Two-electron density-matrix bounds for fulminic acid (HCNO) with C–N at 1.4 Å, (10e, 10o)

The model geometry is linear, with these bond lengths in Å: C–N 1.16; N–O 1.19; C–H 1.07. From there C–N is set to 1.4 Å, the pieces moving rigidly. H is the Coulomb Hamiltonian of 10 electrons in the 10 natural orbitals of a ¹A₁ CASSCF/def2-SVP solution, with 6 inner orbitals (4 a₁, 1 b₁, 1 b₂) kept full. This finite model is defined by its integrals in double precision, and its lower bounds say nothing about the continuum.

Orbitals (C2v labels; main atomic weights):
1 (a₁): σ(N–O); O 2p 51%, N 2s 35%
2 (a₁): σ(C–H); H 1s 39%, C 2s 39%
3 (a₁): σ(C–N); N 2p 38%, C 2p 26%, N 2s 19%
4 (b₁), 5 (b₂): π(C–N); C 2p 53%, N 2p 38%
6 (b₁), 7 (b₂): π*(C–N, N–O); C 2p 46%, N 2p 40%
8 (a₁): σ*(C–N); C 2s 39%, N 2s 27%, C 2p 13%
9 (a₁): σ*(N–O, C–H); H 1s 36%, C 2p 20%, N 2s 13%
10 (a₁): σ*(C–N, N–O, C–H); N 2p 31%, O 2p 22%, C 2p 18%

The determinant Φ with occupations |2222200000⟩ lies at −167.3721 hartree. E is H's lowest singlet eigenvalue, in millihartree (mEh) from there, and −E will be called the correlation energy. How closely does each positivity condition bound E, and what does it forbid?

Energy bounds are rounded outwards (lower ones down, upper ones up). The gaps and percentages that follow come from the printed numbers, and are rounded down where marked ≥.

⟨H⟩ is linear in the one- and two-electron density matrices (the moments), so its minimum under conditions that every state obeys is a lower bound, here certified in interval arithmetic. The minimizing moments are called the optimum. With annihilators a, occupations n = a†a and their total N, ⟨B†B⟩ ≥ 0 for any linear combination B of monomials aa (D), a†a† (Q) or a†a (G). For aaa (T1) or a†aa (T2), the three-electron terms cancel in ⟨B†B + BB†⟩ ≥ 0. The moments are spin-invariant, and obey the sum rules ⟨X(N − 10)⟩ = ⟨XS_z⟩ = 0 for X = 1 or a†a. So the 10 electrons form 15 singlet and 30 triplet pairs, as do the 10 holes. The 890 distinct moments fill blocks of these sizes.
operators | A₁ | A₂ | B₁ | B₂
D, Q, spin 0 | 27 | 4 | 12 | 12
D, Q, spin 1 | 17 | 4 | 12 | 12
G, spin 0 | 44 | 8 | 24 | 24
G, spin 1 | 44 | 8 | 24 | 24
T1, spin 1/2 | 118 | 48 | 82 | 82
T1, spin 3/2 | 32 | 24 | 32 | 32
T2, spin 1/2 | 360 | 144 | 248 | 248
T2, spin 3/2 | 150 | 72 | 114 | 114

H couples Φ by V = 257 mEh to a function with occupations |2221111000⟩ that lies Δ = 887 above it, so those two alone reach about Δ/2 − √(V² + Δ²/4) = −69. Full CI (5,180 ¹A₁ functions) gives a state Ψ with the leading weights |2222200000⟩ 0.854, |2221111000⟩ 0.029, |2220220000⟩ 0.029, |2222002000⟩ 0.029, |2211210100⟩ 0.0087, |2212101100⟩ 0.0087 and occupations 1.984, 1.977, 1.964, 1.880, 1.880, 0.118, 0.118, 0.047, 0.018, 0.013. Ψ proves E ≤ −210.43 and is numerically exact, so a lower bound's gap to that is its own slack. Among cheaper upper bounds, CISD (123 functions) gives −185, CISDT (583 functions) gives −186 and CISDTQ (1,791 functions) gives −209.13.

In the ladder, Pauli caps each spin orbital at one electron. An eigenvalue is the least value of a condition's mean square over B with coefficients of norm 1, and the last column has those below −10⁻⁵ of the next two conditions, at each optimum.
conditions | E ≥ | gap | gap over −E | seconds | eigenvalues
D | −9178 | 8967.57 | 4262% | 0.5 | Q −4.0, G −20
D+Pauli | −6224 | 6013.57 | 2858% | 0.5 | Q −1.0, G −6.8
DQ | −3480 | 3269.57 | 1554% | 0.5 | G −4.0, T1 −0.50
DG | −258.6 | 48.17 | 23% | 0.8 | Q −0.094, T1 −0.092
DQG | −243.3 | 32.87 | 16% | 0.8 | T1 −0.012, T2 −0.016
DQG+T1 | −225.08 | 14.65 | 7.0% | 2.4 | T2 −0.0058
DQG+T2 | −212.93 | 2.50 | 1.2% | 13 | –
DQG+T1+T2 | −212.93 | 2.50 | 1.2% | 13 | –

D alone lets orbital 1 [σ(N–O)] hold 4.75 electrons, and Pauli closes 33% of the D gap.

The D+Pauli optimum violates Q, for example on orbital 2 [σ(C–H)]. For B = a†₂↑a†₂↓, B†B = (1−n₂↑)(1−n₂↓) = 1 − n₂↑ − n₂↓ + n₂↑n₂↓ has the mean 0.007 in Ψ, but −0.989 in that optimum. In all, Q closes 46% of the D+Pauli gap. Imposing this inequality alone gives E ≥ −5747, or 17% of the gain from Q.

The DQ optimum violates G, for example on orbitals 4 [π(C–N)] and 6 [π*(C–N, N–O)]. For B = a†₄↑a₆↑, B†B = (1−n₄↑)n₆↑ = n₆↑ − n₄↑n₆↑ has the mean 0.053 in Ψ, but −1.500 in that optimum. In all, G closes 99% of the DQ gap. Imposing this inequality alone gives E ≥ −3421, or 1.8% of the gain from G. All of G on these 2 orbitals gives E ≥ −3399, or 2.5% of that gain.

The DG optimum violates Q, for example on orbitals 4 [π(C–N)] and 6 [π*(C–N, N–O)]. Take B₁ = a†₆↑a†₆↓ and B₂ = a†₄↑a†₄↓.
rounded mean of | Ψ | DG
B₁†B₁ = (1−n₆↑)(1−n₆↓) = 1 − n₆↑ − n₆↓ + n₆↑n₆↓ | 0.918 | 0.915
B₂†B₂ = (1−n₄↑)(1−n₄↓) = 1 − n₄↑ − n₄↓ + n₄↑n₄↓ | 0.037 | 0.029
B₁†B₂ = a₆↓a₆↑a†₄↑a†₄↓ = a†₄↑a†₄↓a₆↓a₆↑ | −0.176 | −0.192
In the last column the cross term's size exceeds the Cauchy–Schwarz limit √(0.915×0.029) = 0.163. For B = B₁ + 4B₂, ⟨B†B⟩ = 0.915 + 16×0.029 − 8×0.192 = −0.157, against 0.102 in Ψ. In all, Q closes 32% of the DG gap. Imposing this 2×2 block alone gains next to nothing. All of Q on these 2 orbitals gains next to nothing.

The DQG optimum violates T1, for example on orbitals 4 [π(C–N)], 6 [π*(C–N, N–O)] and 8 [σ*(C–N)]. Take B₁ = a₈↓a₈↑a₆↑ and B₂ = a₆↑a₄↓a₄↑ (braces are anticommutators).
rounded mean of | Ψ | DQG
{B₁†, B₁} = n₆↑n₈↑n₈↓ + (1−n₆↑)(1−n₈↑)(1−n₈↓) = 1 − n₆↑ − n₈↑ − n₈↓ + n₆↑n₈↑ + n₆↑n₈↓ + n₈↑n₈↓ | 0.911 | 0.910
{B₂†, B₂} = n₄↑n₄↓n₆↑ + (1−n₄↑)(1−n₄↓)(1−n₆↑) | 0.003 | −0.001
{B₁†, B₂} = [n₆↑ + (1−n₆↑)]a†₈↑a†₈↓a₄↓a₄↑ = a†₈↑a†₈↓a₄↓a₄↑ | −0.037 | −0.060
The last column's −0.001 for B₂ is already impossible, and the cross term makes it worse. For B = B₁ + 10B₂, ⟨B†B + BB†⟩ = 0.910 − 100×0.001 − 20×0.060 = −0.390, against 0.471 in Ψ. In all, T1 closes 55% of the DQG gap. Imposing this 2×2 block alone gains next to nothing. All of T1 on these 3 orbitals gains next to nothing.

The DQG optimum violates T2, for example on orbitals 5 [π(C–N)] and 6, 7 [π*(C–N, N–O)]. Take B₁ = a†₆↑a₇↑a₅↑ and B₂ = a†₆↓a₇↑a₅↓.
rounded mean of | Ψ | DQG
{B₁†, B₁} = n₅↑(1−n₆↑)n₇↑ + (1−n₅↑)n₆↑(1−n₇↑) = n₆↑ − n₅↑n₆↑ + n₅↑n₇↑ − n₆↑n₇↑ | 0.0099 | 0.0089
{B₂†, B₂} = n₅↓(1−n₆↓)n₇↑ + (1−n₅↓)n₆↓(1−n₇↑) | 0.0106 | 0.0042
{B₁†, B₂} = −[n₇↑ + (1−n₇↑)]a†₅↑a†₆↓a₆↑a₅↓ = −a†₅↑a†₆↓a₆↑a₅↓ | −0.0049 | −0.0103
In the last column the cross term's size exceeds the Cauchy–Schwarz limit √(0.0089×0.0042) = 0.0061. For B = B₁ + B₂, ⟨B†B + BB†⟩ = 0.0089 + 0.0042 − 2×0.0103 = −0.0075, against 0.0107 in Ψ. In all, T2 closes 92% of the DQG gap. Imposing this 2×2 block alone gains next to nothing. All of T2 on these 3 orbitals gains next to nothing.

The DQG+T1 optimum violates T2, for example on orbitals 3 [σ(C–N)], 4, 5 [π(C–N)], 6 [π*(C–N, N–O)] and 8 [σ*(C–N)]. Take B₁ = a†₈↓a₆↑a₃↑, B₂ = a†₅↓a₅↑a₄↑, B₃ = a†₆↓a₆↑a₄↑ and B₄ = a†₃↓a₄↑a₃↑, with {B₁†, B₂} = 0.
rounded mean of | Ψ | DQG+T1
{B₁†, B₁} = n₃↑n₆↑(1−n₈↓) + (1−n₃↑)(1−n₆↑)n₈↓ = n₈↓ + n₃↑n₆↑ − n₃↑n₈↓ − n₆↑n₈↓ | 0.05486 | 0.06016
{B₂†, B₂} = n₄↑n₅↑(1−n₅↓) + (1−n₄↑)(1−n₅↑)n₅↓ | 0.01186 | 0.01217
{B₃†, B₃} = n₄↑n₆↑(1−n₆↓) + (1−n₄↑)(1−n₆↑)n₆↓ | 0.01123 | 0.01206
{B₄†, B₄} = n₃↑(1−n₃↓)n₄↑ + (1−n₃↑)n₃↓(1−n₄↑) | 0.00874 | 0.00698
{B₁†, B₃} = −[n₆↑ + (1−n₆↑)]a†₃↑a†₆↓a₈↓a₄↑ = −a†₃↑a†₆↓a₈↓a₄↑ | −0.00912 | −0.01007
{B₁†, B₄} = [n₃↑ + (1−n₃↑)]a†₃↓a†₆↑a₈↓a₄↑ = a†₃↓a†₆↑a₈↓a₄↑ | 0.01154 | 0.01400
{B₂†, B₃} = [n₄↑ + (1−n₄↑)]a†₅↑a†₆↓a₆↑a₅↓ = a†₅↑a†₆↓a₆↑a₅↓ | 0.00492 | 0.00725
{B₂†, B₄} = −[n₄↑ + (1−n₄↑)]a†₃↓a†₅↑a₅↓a₃↑ = −a†₃↓a†₅↑a₅↓a₃↑ | 0.00395 | 0.00515
{B₃†, B₄} = −[n₄↑ + (1−n₄↑)]a†₃↓a†₆↑a₆↓a₃↑ = −a†₃↓a†₆↑a₆↓a₃↑ | −0.00177 | −0.00291
For B = B₁ + 4B₂ − 3B₃ − 6B₄, the last column gives ⟨B†B + BB†⟩ = 0.06016 + 16×0.01217 + 9×0.01206 + 36×0.00698 + 6×0.01007 − 12×0.01400 − 24×0.00725 − 48×0.00515 − 36×0.00291 = −0.01884, against 0.20517 in Ψ. In all, T2 closes 83% of the DQG+T1 gap. Imposing this 4×4 block alone gains next to nothing. All of T2 on these 5 orbitals gives E ≥ −225.01, or 0.6% of the gain from T2.

The optima's moments, here and above, are uncertified. In this selection, n with no arrow counts both spins, and S is an orbital's spin.
rounded mean of | Ψ | DQG+T1+T2 | DQG+T1 | DQG | DQ
n₁ | 1.984 | 1.984 | 1.981 | 1.977 | 1.000
n₂ | 1.977 | 1.976 | 1.972 | 1.968 | 1.000
n₃ | 1.964 | 1.963 | 1.961 | 1.960 | 1.000
n₄, n₅ | 1.880 | 1.875 | 1.867 | 1.859 | 1.000
n₆, n₇ | 0.118 | 0.123 | 0.129 | 0.137 | 1.000
n₈ | 0.047 | 0.049 | 0.060 | 0.059 | 1.000
n₉ | 0.018 | 0.018 | 0.020 | 0.026 | 1.000
n₁₀ | 0.013 | 0.013 | 0.014 | 0.018 | 1.000
a†₆↑a†₆↓a₄↓a₄↑ | −0.176 | −0.178 | −0.178 | −0.180 | −0.884
a†₈↑a†₈↓a₃↓a₃↑ | −0.055 | −0.056 | −0.061 | −0.050 | −0.124
a†₉↑a†₉↓a₂↓a₂↑ | −0.045 | −0.046 | −0.048 | −0.054 | 0.010
S₄·S₆ | −0.018 | −0.017 | −0.021 | −0.021 | 1.495
S₄·S₅ | −0.017 | −0.019 | −0.021 | −0.027 | 0.000

So −212.93 ≤ E ≤ −210.43. CISD provably holds at least 185/243.3 ≥ 76.0% of the correlation energy by DQG, and 185/212.93 ≥ 86.8% by DQG+T1+T2.